Is there a bond in the 5dδ state of NeH¹⁰⁺?

An electron in ℝ³ has H = −½Δ − 10/r_A − 1/r_B in atomic units, with A and B fixed R apart. In ξ = (r_A+r_B)/R and η = (r_B−r_A)/R, the level that becomes 5d in the united atom, 5dδ, has axial angular momentum m = 2, 2 nodes in ξ and no node in η. With its energy E(R), does W = E + 10/R have a well, or dip under its limit at infinite R?

Bounds are rounded outwards (lower ones down, upper ones up), with distances after "good to" rounded up. The percentage and the limit on t come from the printed numbers, and are rounded down.

At large R, 5dδ becomes A's n = 5 parabolic state with n₁ = 2, n₂ = 0, at −2. There W ≈ −2 + 9/R + 3/(2R²) (uncertified), which repels at long range through the charges 1 and 9 of the fragments.

With E = −2p²/R², 2r_Ar_B(H−E) is the sum of X = −∂(ξ²−1)∂ + 4/(ξ²−1) + p²(ξ²−1) − 11Rξ on ξ > 1 and Y = −∂(1−η²)∂ + 4/(1−η²) + p²(1−η²) − 9Rη on |η| < 1. X's third eigenvalue α and Y's lowest β grow with p and cancel at the level, so 5dδ lies above a trial energy exactly when α + β > 0 there. On Laguerre and Legendre series, X and Y are diagonal plus a sum of squares. Dropping the squares beyond a cut gives exact floors under α and β, and zeroing the coefficients beyond it gives ceilings. At R = 31.2, cuts at N Laguerre and L Legendre terms give:
N | L | W ≥ | W ≤ | above −2?
4 | 10 | −2.597 | −1.510 | undecided
4 | 12 | −2.243 | −1.623 | undecided
4 | 14 | −1.932 | −1.679 | yes
4 | 16 | −1.761 | −1.702 | yes
4 | 18 | −1.719 | −1.708 | yes
4 | 20 | −1.712 | −1.709 | yes

By the virial theorem the product RE falls as R grows, with slope −⟨−½Δ⟩. So a floor under E at R keeps W ≥ −2 inwards as far as (RE + 10)/(−2). From R = 40:
E(40) ≥ −2.03, so RW ≥ 40×(−2.03) + 10 = −71.2, good to 35.6.
E(35.6) ≥ −2.03, so RW ≥ 35.6×(−2.03) + 10 = −62.268, good to 31.2.
E(31.2) ≥ −2.04, so RW ≥ 31.2×(−2.04) + 10 = −53.648, good to 26.9.
E(26.9) ≥ −2.04, so RW ≥ 26.9×(−2.04) + 10 = −44.876, good to 22.5.
E(22.5) ≥ −2.05, so RW ≥ 22.5×(−2.05) + 10 = −36.125, good to 18.1.
E(18.1) ≥ −2.06, so RW ≥ 18.1×(−2.06) + 10 = −27.286, good to 13.7.
E(13.7) ≥ −2.07, so RW ≥ 13.7×(−2.07) + 10 = −18.359, good to 9.2.
E(9.2) ≥ −2.1, so RW ≥ 9.2×(−2.1) + 10 = −9.32, good to 4.7.
E(4.7) ≥ −2.16, so RW ≥ 4.7×(−2.16) + 10 = −0.152, good to 0.1.
E(0.1) ≥ −2.42, so RW ≥ 0.1×(−2.42) + 10 = 9.758, which isn't negative.
These 10 steps (0.3 s) prove W ≥ −2 for all R ≤ 40. They exclude neither a well above −2 nor one beyond 40. The 9/R alone would allow steps of 9/2 ≈ 4.5; the first is 4.4, and the shortest but the last 4.3.

At R = 31.2, E ≤ −2.0305 lies at least 0.0305 under −2, which is at least 9.51% of the repulsion 10/31.2. Multiplying both charges by t and dividing R by t multiplies E by t² and the repulsion by t³, so 5dδ would dip under its limit for t < 0.0951.